The order of the low levels of OB¹¹⁺ at R = 0.3 bohr

Two electrons move in the continuum around fixed nuclei: O and B are a distance R apart, where R = 0.3. In atomic units Ĥ = h₁ + h₂ + 1/r₁₂, with h = −∇²/2 − 8/r_O − 5/r_B. Energies omit the nuclear repulsion, 40/0.3 ≈ 133.333. The point group is C∞v, of whose rotations about the z axis only multiples of 45° are used to sort the states. Levels are numbered 1¹Σ⁺, 2¹Σ⁺, … in each sector. How much of their order can be proved?

Bounds are rounded outwards (lower ones down, upper ones up). Gaps come from the printed numbers.

The states of h below −4.2 are counted by the eigenvalues above 1 of its Birman–Schwinger kernel. Expanding that in 1300 Sturmians, with a bound on the rest, shows that eigenvalue number 31 is at most 0.929, so there are only 30: 10×σ + 6×π + 3×δ + φ. Gaussian orbitals |i⟩ approximate those, and 3×σ + 2×π more allow for correlation. Bounds on their residuals prove h ≥ Σ eᵢ|i⟩⟨i| − 4.2(1 − P), where P projects on all 37. These are the main ones used below, with their radius about the centre of charge, their mean inverse distance from each kind of centre (which shows where they sit) and their e:

orbital | √⟨r²⟩ | ⟨1/r_O⟩ | ⟨1/r_B⟩ | e
1σ | 0.221 | 7.68 | 4.13 | −49.937
2σ | 0.353 | 3.90 | 5.22 | −26.917
1π | 0.489 | 2.63 | 2.43 | −18.367
3σ | 0.661 | 2.35 | 1.81 | −15.775
4σ | 0.93 | 1.55 | 1.78 | −10.590
5σ | 0.81 | 1.60 | 1.64 | −9.902
2π | 0.85 | 1.48 | 1.50 | −9.557
1δ | 0.90 | 1.35 | 1.32 | −9.026
3π | 1.1 | 1.26 | 1.20 | −8.564
6σ | 1.3 | 1.15 | 0.97 | −7.682

Without repulsion a configuration has its bare energy, the sum of its e. A state with an electron outside P is only known to lie above −49.937 − 4.2 = −54.137, a ceiling on every bound from these orbitals. Bazley's projection restores part of the repulsion: by Cauchy–Schwarz, 1/r₁₂ is at least the operator that is (Q r₁₂ Q)⁻¹ on a set Q of configurations and 0 elsewhere, so that replacement lowers every level. Here Q holds all 1369 products, and the true Ĥ in the same space gives upper bounds (30 s). Each gap is relative to the level's distance below the one-electron ion at −49.932.

level | leading configuration (uncertified) | its bare energy | lower | upper | gap
1¹Σ⁺ | (1σ)² over 99% | −49.937 − 49.937 = −99.874 | −95.466 | −95.050 | 0.92%
1³Σ⁺ | 1σ 2σ over 99% | −49.937 − 26.917 = −76.854 | −74.303 | −74.240 | 0.26%
2¹Σ⁺ | 1σ 2σ 99% | −49.937 − 26.917 = −76.854 | −73.272 | −72.933 | 1.5%
1³Π | 1σ 1π over 99% | −49.937 − 18.367 = −68.304 | −66.107 | −66.042 | 0.40%
1¹Π | 1σ 1π 99% | −49.937 − 18.367 = −68.304 | −65.798 | −65.617 | 1.2%
2³Σ⁺ | 1σ 3σ over 99% | −49.937 − 15.775 = −65.712 | −63.948 | −63.914 | 0.24%
3¹Σ⁺ | 1σ 3σ 99% | −49.937 − 15.775 = −65.712 | −63.699 | −63.571 | 0.94%
3³Σ⁺ | 1σ 4σ 99% | −49.937 − 10.590 = −60.527 | −59.242 | −59.200 | 0.45%
4¹Σ⁺ | 1σ 4σ 98% | −49.937 − 10.590 = −60.527 | −59.128 | −59.024 | 1.1%
4³Σ⁺ | 1σ 5σ 98% | −49.937 − 9.902 = −59.839 | −58.410 | −58.337 | 0.87%
5¹Σ⁺ | 1σ 5σ 98% | −49.937 − 9.902 = −59.839 | −58.384 | −58.293 | 1.1%
2³Π | 1σ 2π 99% | −49.937 − 9.557 = −59.494 | −58.135 | −58.078 | 0.70%
2¹Π | 1σ 2π 98% | −49.937 − 9.557 = −59.494 | −58.117 | −58.049 | 0.84%
1³Δ | 1σ 1δ 99% | −49.937 − 9.026 = −58.963 | −57.758 | −57.644 | 1.5%
1¹Δ | 1σ 1δ 99% | −49.937 − 9.026 = −58.963 | −57.754 | −57.631 | 1.6%
3³Π | 1σ 3π 98% | −49.937 − 8.564 = −58.501 | −57.387 | −57.347 | 0.54%
3¹Π | 1σ 3π 97% | −49.937 − 8.564 = −58.501 | −57.315 | −57.235 | 1.1%
5³Σ⁺ | 1σ 6σ 98% | −49.937 − 7.682 = −57.619 | −56.670 | −56.636 | 0.51%

The same calculation puts every other level at −56.601 or above, so exactly 5·1 + 4·2 + 5·3 + 4·6 = 52 states lie lower, counting each level's spin and spatial degeneracy. The proved order is 1¹Σ⁺ < 1³Σ⁺ < 2¹Σ⁺ < 1³Π < 1¹Π < 2³Σ⁺ < 3¹Σ⁺ < 3³Σ⁺ < 4¹Σ⁺ < {4³Σ⁺, 5¹Σ⁺} < {2³Π, 2¹Π} < {1³Δ, 1¹Δ} < 3³Π < 3¹Π < 5³Σ⁺, with overlapping enclosures in braces.

Separate Temple–Lehmann bounds with correlated Gaussians narrow 1¹Σ⁺ to [−95.0627613, −95.0627203], 1³Σ⁺ to [−74.243830, −74.243517] and 1³Π to [−66.04874, −66.04740].

Where one configuration makes up at least half of both a triplet and a singlet of the same symmetry, the best of these enclosures test Hund's rule. The means are those of the pure configuration in each spin:

configuration | levels | ⟨r₁₂⟩ | ⟨1/r₁₂⟩ | singlet − triplet | lower level
1σ 2σ | 1³Σ⁺, 2¹Σ⁺ | 0.441, 0.347 | 2.63, 4.02 | [0.971517, 1.310830] | triplet
1σ 1π | 1³Π, 1¹Π | 0.516, 0.469 | 2.30, 2.79 | [0.24940, 0.43174] | triplet
1σ 3σ | 2³Σ⁺, 3¹Σ⁺ | 0.642, 0.628 | 1.82, 2.21 | [0.215, 0.377] | triplet
1σ 4σ | 3³Σ⁺, 4¹Σ⁺ | 0.903, 0.899 | 1.34, 1.52 | [0.072, 0.218] | triplet
1σ 5σ | 4³Σ⁺, 5¹Σ⁺ | 0.782, 0.779 | 1.54, 1.61 | [−0.047, 0.117] | undecided
1σ 2π | 2³Π, 2¹Π | 0.820, 0.818 | 1.45, 1.49 | [−0.039, 0.086] | undecided
1σ 1δ | 1³Δ, 1¹Δ | 0.872, 0.871 | 1.34, 1.36 | [−0.110, 0.127] | undecided
1σ 3π | 3³Π, 3¹Π | 1.08, 1.07 | 1.17, 1.29 | [0.032, 0.152] | triplet